Casimir bounds for spins 1/2 and 1 on an 8-site fragment of the triangular lattice

Sites 1, 2, 8 have spin s = 1; sites 3…7 have spin s = 1/2. H = Σ J Sᵢ·Sⱼ over 11 bonds:
J = 4 on 3–4, 4–5, 6–7
J = 1 on 1–3, 2–5, 3–6, 4–6, 4–7, 5–7, 6–8, 7–8
Bound E₀, the lowest of its 864 energies, by splitting H into solvable pieces.

Bounds are rounded outwards (lower ones down, upper ones up). Gaps, the slack and its shares come from the printed numbers.

If H is a sum of pieces, E₀ is at least the sum of their lowest eigenvalues. S(A) sums the spins on the sites A, so S(A)² = Σ s(s+1) + 2Σ Sᵢ·Sⱼ. Two such spins of sizes a and b, coupled to c (written a ⊗ b → c), have S(A)·S(B) = [c(c+1) − a(a+1) − b(b+1)]/2. Images are under (1 2)(3 5)(6 7).

Minimizing each bond, E₀ ≥ −4×(1/2)×(1 + 1) − 3×4×(1/2)×(1/2 + 1) − 4×(1/2)×(1/2 + 1) = −16. That would need S₄·S(3,5,6,7) = −4×0.75 = −3, below its minimum −1.5.

A star is a site with some of its neighbours. A linear program shares the couplings among stars:
  S₆·S(3,4,7) ≥ −(1/2)×(3/2 + 1) = −1.25; likewise S₇·S(4,5,6)
  S₃·S(1,4) ≥ −(1/2)×(3/2 + 1) = −1.25; likewise S₅·S(2,4)
  3 S₄·S(3,5) ≥ −3×(1/2)×(1 + 1) = −3
  S₆·S(7,8) ≥ −(1/2)×(3/2 + 1) = −1.25; likewise S₇·S(6,8)
Pairs in several pieces get their full J: 3 + 1 = 4 on 3–4; 4×1 = 4 on 6–7 (and pairs equivalent by symmetry). So E₀ ≥ −2×1.25 − 2×1.25 − 3 − 2×1.25 = −10.5. No weights do better: ⟨Sᵢ·Sⱼ⟩ = −0.75 on 1–3, 2–5, 6–7; −0.5 on 3–4, 4–5, 6–8, 7–8; −0.25 on 3–6, 4–6, 4–7, 5–7 obeys all such inequalities at this energy. But it makes S(4,6,7)² = 2.25 + 2×(−2×0.25 − 0.75) = −0.25, below its minimum 0.75.

Adding triangles:
  S₃·S(1,4,6) ≥ −(1/2)×(2 + 1) = −1.5; likewise S₅·S(2,4,7)
  3 S₄·S(3,5) ≥ −3×(1/2)×(1 + 1) = −3
  0.5 S(4,6,7)² ≥ 0.5×(1/2)×(3/2) = 0.375
  0.5 S(6,7,8)² ≥ 0
  2 S₆·S₇ ≥ −2×(1/2)×(1/2 + 1) = −1.5
Pairs in several pieces get their full J: 3 + 1 = 4 on 3–4; 2 + 2×1 = 4 on 6–7 (and pairs equivalent by symmetry). Subtract the squares' s(s+1) terms, 2.5×0.75 + 0.5×2 = 2.875. So E₀ ≥ −2×1.5 − 3 + 0.375 − 1.5 − 2.875 = −10. Bicliques such as S(3,7)·S(4,6) gain nothing.

S(A)², S(B)² and S(A)·S(B) commute, so mixed pieces are solvable too, bonded or not:
  S₄·S(3,5,6,7) + (1/3) S(3,5,6,7)² is least at 1/2 ⊗ 1 → 1/2: (−1) + (1/3)×2 = −1/3
  S₃·S(1,4) ≥ −(1/2)×(3/2 + 1) = −5/4; likewise S₅·S(2,4)
  −(2/3) S₃·S(5,7) + (1/6) S(5,7)² is least at 1/2 ⊗ 1 → 3/2: −(2/3)×(1/2) + (1/6)×2 = 0 [2 images]
  2 S₄·S(3,5) + (1/3) S(3,5)² is least at 1/2 ⊗ 1 → 1/2: 2×(−1) + (1/3)×2 = −4/3
  S₈·S(6,7) + S(6,7)² is least at 1 ⊗ 1 → 0: (−2) + 2 = 0
  (4/3) S₆·S₇ ≥ −(4/3)×(1/2)×(1/2 + 1) = −1
Pairs in several pieces get their full J: 2 + 2×1 = 4 on 3–4; 2×2/3 − 2×2/3 = 0 on 3–5; 2/3 + 1/3 = 1 on 3–6; 2/3 − 2/3 = 0 on 3–7; 2 + 4/3 + 2/3 = 4 on 6–7 (and pairs equivalent by symmetry). Subtract the squares' s(s+1) terms, (14/3)×(3/4) = 7/2. So E₀ ≥ −1/3 − 2×5/4 − 4/3 − 1 − 7/2 = −26/3.

Any state's mean energy bounds E₀ from above. A collinear state with 3, 5, 6 down frustrates 3–6, 4–7, 7–8 and gives −3×1 − 3×0.5 − 2×0.25 + 2×0.25 + 0.5 = −4. In a coupled state Sᵢ acts as gᵢS(A) (projection theorem), with g = 1 at first. Joining A to B adds the energy K times the product S(A)·S(B), where K = Σ J gᵢgⱼ over the bonds between them:
  Align S(1,2) to 2: g = 1/2.
  Align S(3,5) to 1: g = 1/2.
  S₆ with S₇, 1/2 ⊗ 1/2 → 0: product (0 − 0.75 − 0.75)/2 = −0.75, K = 4, energy −3.
  S(3,5) with S₄, 1 ⊗ 1/2 → 1/2: product (0.75 − 2 − 0.75)/2 = −1, K = 2×4×(1/2) = 4, energy −4; g scales by (2 − 1)/0.75 = 4/3 and −1/3.
  S(1,2) with S(3,4,5), 2 ⊗ 1/2 → 3/2: product (3.75 − 6 − 0.75)/2 = −1.5, K = 2×1×(1/2)×(2/3) = 2/3, energy −1; g scales by (6 − 1.5)/3.75 = 6/5 and −1/5.
  S(1…5) with S₈, 3/2 ⊗ 1 → 3/2: product (3.75 − 3.75 − 2)/2 = −1, K = 0, energy 0.
So E₀ ≤ −3 − 4 − 1 = −8, with S = 3/2 carried by S(1…5,8).

method | certified E₀ | relative gap to −8.1738
11 bonds | ≥ −16.0000 | 95.7%
+ 42 stars | ≥ −10.5000 | 28%
+ 4 triangles | ≥ −10.0000 | 22%
+ 3 bicliques | ≥ −10.0000 | 22%
8 pieces as above | ≥ −8.6667 | 6.0%
best mixed pieces found (0.1 s) | ≥ −8.6627 | 6.0%
SDP, ⟨O†O⟩ ≥ 0 for O linear in the spins (16 moments, <0.1 s) | ≥ −11.8870 | 45%
SDP, O quadratic (162 moments, <0.1 s) | ≥ −8.1933 | 0.24%
collinear | ≤ −4.0000 | 51%
coupled | ≤ −8.0000 | 2.1%
diagonalization (blocks ≤ 59, <0.1 s) | −8.1739 to −8.1738 | 0

Uncertified ⟨Sᵢ·Sⱼ⟩, averaged over images, in the ground state (coupled state in brackets): −0.634 (−0.500) on 1–3, −0.481 (−0.500) on 3–4, −0.035 (0.000) on 3–6, −0.002 (0.000) on 4–6, −0.745 (−0.750) on 6–7, −0.002 (0.000) on 6–8. The last split's slack, −8.1738 + 8.6667 = 0.4929, divides among its pieces by how far their means in that state (from unrounded correlations) exceed their minima:
piece | mean | minimum | share with images
S₃·S(1,4) | −1.115 | −1.25 | 55%
−(2/3) S₃·S(5,7) + (1/6) S(5,7)² | 0.064 | 0 | 26%
2 S₄·S(3,5) + (1/3) S(3,5)² | −1.273 | −4/3 | 12%
S₄·S(3,5,6,7) + (1/3) S(3,5,6,7)² | −0.313 | −1/3 | 4%
(4/3) S₆·S₇ | −0.9935 | −1 | 1%
S₈·S(6,7) + S(6,7)² | 0.0061 | 0 | 1%
Rounding makes the shares total 99%.

Diagonalization finds S = 5/2 for the ground state, not the coupled state's 3/2. It puts other total spins, led by 3/2, above −8.1708, so at least 0.003 higher.